Exact dimer ground states of a spin-(½, ½, 3/2) chain with one dimer and a lone spin per cell

Each cell n ∈ ℤ has spins aₙ, bₙ and cₙ of lengths ½, ½ and 3/2 (ħ = 1), in that order. With Tₙ = aₙ + bₙ,

H = D + λV, D = Σₙ 0.5 Tₙ², V = Σₙ [bₙ·Tₙ₊₁ + cₙ·Tₙ₊₁ + aₙ₊₁·Tₙ].

Singlets on these dimers have energy 0. Bracket the range −λ₋ ≤ λ ≤ λ₊ in which no state is lower.

Bounds are rounded outwards (lower ones down, upper ones up), but values after ≈ are rounded to the nearest. Percentages come from the printed bounds.

If C is a spin, or a sum of spins, outside a dimer of total spin T, and has length at most ℓ, then −r T²/2 ≤ C·T ≤ ℓ T²/2, with r = 1 for ℓ = ½ and ℓ + 1 otherwise, the triplet being the worst case. H ≥ 0 as long as each dimer's term in D pays for its terms in λV.

For λ > 0, the terms of V, grouped by dimer, obey (bₙ₋₁ + cₙ₋₁ + aₙ₊₁)·Tₙ ≥ −(7/2) Tₙ²/2, so λ₊ ≥ 2/7.

Any state with ⟨λV⟩ < 0 wins once |λ| > ⟨D⟩/|⟨V⟩|. Trial states that gained little or nothing are left out. As a product state that repeats every two cells, couple b₁ + c₁ (spin 2) with a₂ to total spin 3/2, pointing down, so that ⟨b₁·a₂⟩ = −3/8, ⟨c₁·a₂⟩ = −9/8, ⟨bᶻ₁⟩ = −9/20, ⟨cᶻ₁⟩ = −27/20 and ⟨aᶻ₂⟩ = 3/10; likewise b₂ + c₂ with a₃, pointing up. Per cell this has ⟨D⟩ = 177/200 and ⟨V⟩ = −111/40, so λ₊ ≤ 59/185 ≈ 0.3189. The best state of a finite run, with singlets and unpolarized lone spins elsewhere, gives λ₊ ≤ 0.3162 on c₁…b₄ (total spin ½). Matrix-product states of bond dimension χ give λ₊ ≤ 0.9463/3.1715 ≤ 0.2984 (χ = 4), 0.9033/3.0643 ≤ 0.2948 (χ = 8), 0.8834/3.0136 ≤ 0.2932 (χ = 16) and 0.8720/2.9787 ≤ 0.2928 (χ = 32). Sharing each term among its copies in a cluster, equally or optimally, gives these lower bounds on λ₊:

best cluster tried of each length | equal shares | optimized | short of 0.2928 by | time
a₁…b₂ | 0.186 | 0.255 | 13% | 0.03 s
b₁…a₃ | 0.2857 | 0.2857 | 2.4% | 0.03 s
b₁…b₃ | 0.268 | 0.2857 | 2.4% | 0.06 s
b₁…c₃ | 0.268 | 0.2857 | 2.4% | 0.2 s
b₁…a₄ | 0.2857 | 0.2857 | 2.4% | 0.7 s
b₁…b₄ | 0.274 | 0.2866 | 2.1% | 6 s

So 0.2866 ≤ λ₊ ≤ 0.2928. The lower bound comes from the row b₁…b₄, and the upper from the state with χ = 32, by separate certificates that are not printed.

For λ < 0, the terms of −V, grouped by dimer, obey −(bₙ₋₁ + cₙ₋₁ + aₙ₊₁)·Tₙ ≥ −(5/2) Tₙ²/2, so λ₋ ≥ 2/5.

As a product state that repeats every cell, point a₁, b₁, c₁ up. Per cell this has ⟨D⟩ = 1 and ⟨V⟩ = 5/2, so λ₋ ≤ 2/5. So λ₋ = 2/5 exactly.